An image state outside a metal in a pressing field

The image charge is 1, and its plane lies β = 3 behind the wall, so v = 0.25/(z + 3). In atomic units H = −½ d²/dz² + V on the continuum z > 0, with a hard wall at 0 and V = −v + 0.002z. Enclose E, the second level.

Bounds are rounded outwards (lower ones down, upper ones up), and coefficients so as to lower each tangent and raise the parabola. Gaps and percentages come from the printed numbers.

Near 0, v ≈ 1/12 − (1/36)z, and far out v ≈ 0.25/z − 0.75/z². Since V ≥ −0.25/z, the Coulomb level with one node, n = 2, gives E ≥ −0.25²/(2·2²) = −1/128. V is convex in 1/z, so it lies above its tangent at z = 10, 0.03556 − 0.348/z. Hence E ≥ 0.03556 − 0.348²/(2·2²) ≥ 0.02042. V is concave in z², so it lies below the parabola −0.00269 + 0.00008415z² that touches at z = 16. Its frequency is ω = √0.0001683, so E ≤ −0.00269 + 3.5ω ≤ 0.04272.

Some values, each from the unrounded v:
z | z·v | V | tangent | parabola
0.5 | 0.0357 | −0.0704 | −0.660 | −0.00267
2 | 0.100 | −0.0460 | −0.138 | −0.00235
4 | 0.143 | −0.0277 | −0.0514 | −0.00134
8 | 0.182 | −0.00673 | −0.00794 | 0.00270
10 | 0.192 | 7.69e-4 | 7.60e-4 | 0.00573
20 | 0.217 | 0.0291 | 0.0182 | 0.0310
40 | 0.233 | 0.0742 | 0.0269 | 0.132
80 | 0.241 | 0.157 | 0.0312 | 0.536

Temple's E ≥ ⟨H⟩ − variance/(ρ − ⟨H⟩) needs a floor ρ under all but two levels. The tangent at z = 15, with n = 3, gives 0.05768 − 0.6237²/(2·3²) ≥ 0.03606. Counting nodes in a staircase below V gives ρ = 0.0556.

Lehmann's and Ritz's bounds from z (1 + αz)exp(−αz), with a geometric sequence of α chosen afresh in each row. The moments (uncertified) are Ritz's, and the variance is that of the mixture with the highest Temple bound. Gaps are relative to the last ⟨v⟩.
functions | first α | ratio | ⟨z⟩ | ⟨v⟩ | variance | lower | upper | gap/⟨v⟩ | seconds, given the α
2 | 0.2 | 1.2 | 17.3 | 0.0162 | 7.3e-5 | 0.0328 | 0.0367 | 0.23 | 0.01
3 | 0.24 | 1.2 | 16.1 | 0.0166 | 1.6e-5 | 0.03470 | 0.03549 | 0.046 | 0.01
4 | 0.2 | 1.2 | 15.2 | 0.0173 | 1.8e-5 | 0.03470 | 0.03522 | 0.031 | 0.01
6 | 0.3 | 1.2 | 15.4 | 0.0170 | 7.4e-7 | 0.035078 | 0.035114 | 0.0021 | 0.02
9 | 0.2 | 1.2 | 15.3 | 0.0170 | 3.6e-8 | 0.0350963 | 0.0350978 | 8.8e-5 | 0.1
13 | 0.1 | 1.2 | 15.3 | 0.0170 | 2.8e-9 | 0.035097576 | 0.035097674 | 5.8e-6 | 0.03
18 | 0.05 | 1.2 | 15.3 | 0.0170 | 4.5e-11 | 0.0350976576 | 0.0350976598 | 1.3e-7 | 0.05

So 0.0350976576 ≤ E ≤ 0.0350976598. Half of the variance comes from z < 13 with two functions, and from z < 35 with 18. Relative to ⟨v⟩, the earlier lower bounds fall short of the best upper one by 252% (Coulomb) and 86% (tangent).

Some low levels:
level | tangent | parabola | lower | upper
1 | −0.00197 | 0.01082 | 0.005224 | 0.005225
2 | 0.02042 | 0.04272 | 0.035097 | 0.035098
3 | 0.03606 | 0.06497 | 0.056348 | 0.056350
4 | 0.04867 | 0.08365 | 0.074139 | 0.074161